Laser alignment of 1,4-cyclohexadiene at 50 GW/cm²

Treat 1,4-cyclohexadiene (SMILES C1=CCC=CC1) as a rigid rotor with polarizabilities 13.19, 10.19 and 7.35 Å³ along its principal axes of inertia a, b and c (B3LYP/def2-SVPD), in a linearly polarized, nonresonant laser. With no angular momentum about the polarization, a state is a function of the polarization's direction n = (x, y, z) in that frame. In GHz, with L = −i n×∇ on the unit sphere, rounded rotational constants, a coupling of 0.3163 per Å³·GW/cm² and an isotropic shift dropped,

H = 5.14 L_x² + 4.87 L_y² + 2.58 L_z² − 92.4x² − 44.9y².

Ignoring nuclear spin, bound the ground level E, the distance δ to the lowest level that is odd under n → −n, and the alignment ⟨x²⟩. All claims are about this model, not about experiment.

Bounds, including derived ones, are rounded outwards (lower ones down, upper ones up). Percentages come from the printed numbers.

Write X = x², Y = y² and Z = z², so that X + Y + Z = 1. Since ‖(iL_x − w·yz)ψ‖² ≥ 0, L_x² ≥ w(Z − Y) − w²YZ for any real w, and cyclically for the other axes. The choices w = (−1.03, 3.74, −3.68) give

5.14 L_x² ≥ −5.2942(Z − Y) − 5.453026YZ,
4.87 L_y² ≥ 18.2138(X − Z) − 68.119612ZX,
2.58 L_z² ≥ −9.4944(Y − X) − 34.939392XY,

so H ≥ U ≈ −64.692X − 49.1Y − 23.508Z − 5.453YZ − 68.12ZX − 34.939XY. A quadratic on a triangle is lowest at a corner, or at a stationary point of an edge or of the inside. The corners give −64.692, −49.100 and −23.508, and the stationary points −67.355 at (0.802, 0, 0.198) and −67.370 at (0.723, 0.277, 0). Hence E ≥ −67.38, where the potential alone gives −92.4.

The table shows what each square is worth, with the other w's optimized again. If the w's add to zero, U is the local energy of the exponential of a quadratic form, as in Barta's method. Slack is the distance to the best upper bound below, −64.32830158, relative to the zero-point energy 28.1.

choice | bound | slack
all three free | −67.38 | 11%
sum zero: (−0.375, 3.83, −3.455) | −67.43 | 11%
without 5.14 L_x² | −67.49 | 11%
without 4.87 L_y² | −80.0 | 56%
without 2.58 L_z² | −72.16 | 28%

Here the third free parameter gains almost nothing over Barta's form.

From above, |x|³ has ⟨x²⟩ = 7/9 and energy 7.45·9/5 − 92.4·7/9 − 44.9/9, so E ≤ −63.44, too high by 3.2% of the zero-point energy. To converge, keep the spherical harmonics of one parity up to degree J (Ritz's upper bound), and among the rest replace the potential by −92.4. That lowers H and leaves only degree J + 2 coupled, while higher degrees lie above 2.58(J + 4)(J + 5) − 92.4.

J (even, odd) | E | odd level | δ | time
0, 1 | [−83, −45] | [−72, −56] | [−27, 27] | 10 ms
2, 3 | [−65.6, −62.6] | [−64.16, −63.69] | [−1.6, 2.0] | 10 ms
4, 5 | [−64.340, −64.287] | [−64.0200, −64.0151] | [0.267, 0.325] | 10 ms
6, 7 | [−64.32835, −64.32802] | [−64.019216, −64.019196] | [0.30880, 0.30916] | 20 ms
8, 9 | [−64.32830242, −64.32830158] | [−64.019213742, −64.019213705] | [0.309087, 0.309089] | 20 ms

This passes the three squares at J = 2. Without the laser δ would be 7.45, so it is now 0.041 of that. E is concave in the coefficient 92.4 of −x², with slope −⟨x²⟩. It is at least −63.6502 at 91.5 and −65.0085 at 93.3, and at most −64.3283 midway. So (−63.6502 + 64.3283)/0.9 ≤ ⟨x²⟩ ≤ (−64.3283 + 65.0085)/0.9, and the a axis of 1,4-cyclohexadiene has 0.7534 ≤ ⟨x²⟩ ≤ 0.7558. The last Ritz state has means (0.755, 0.13, 0.116) for (X, Y, Z), uncertified.

Gaps and ratios use the printed bounds unless stated. Intermediate decimals and uncertified values are each rounded from full precision.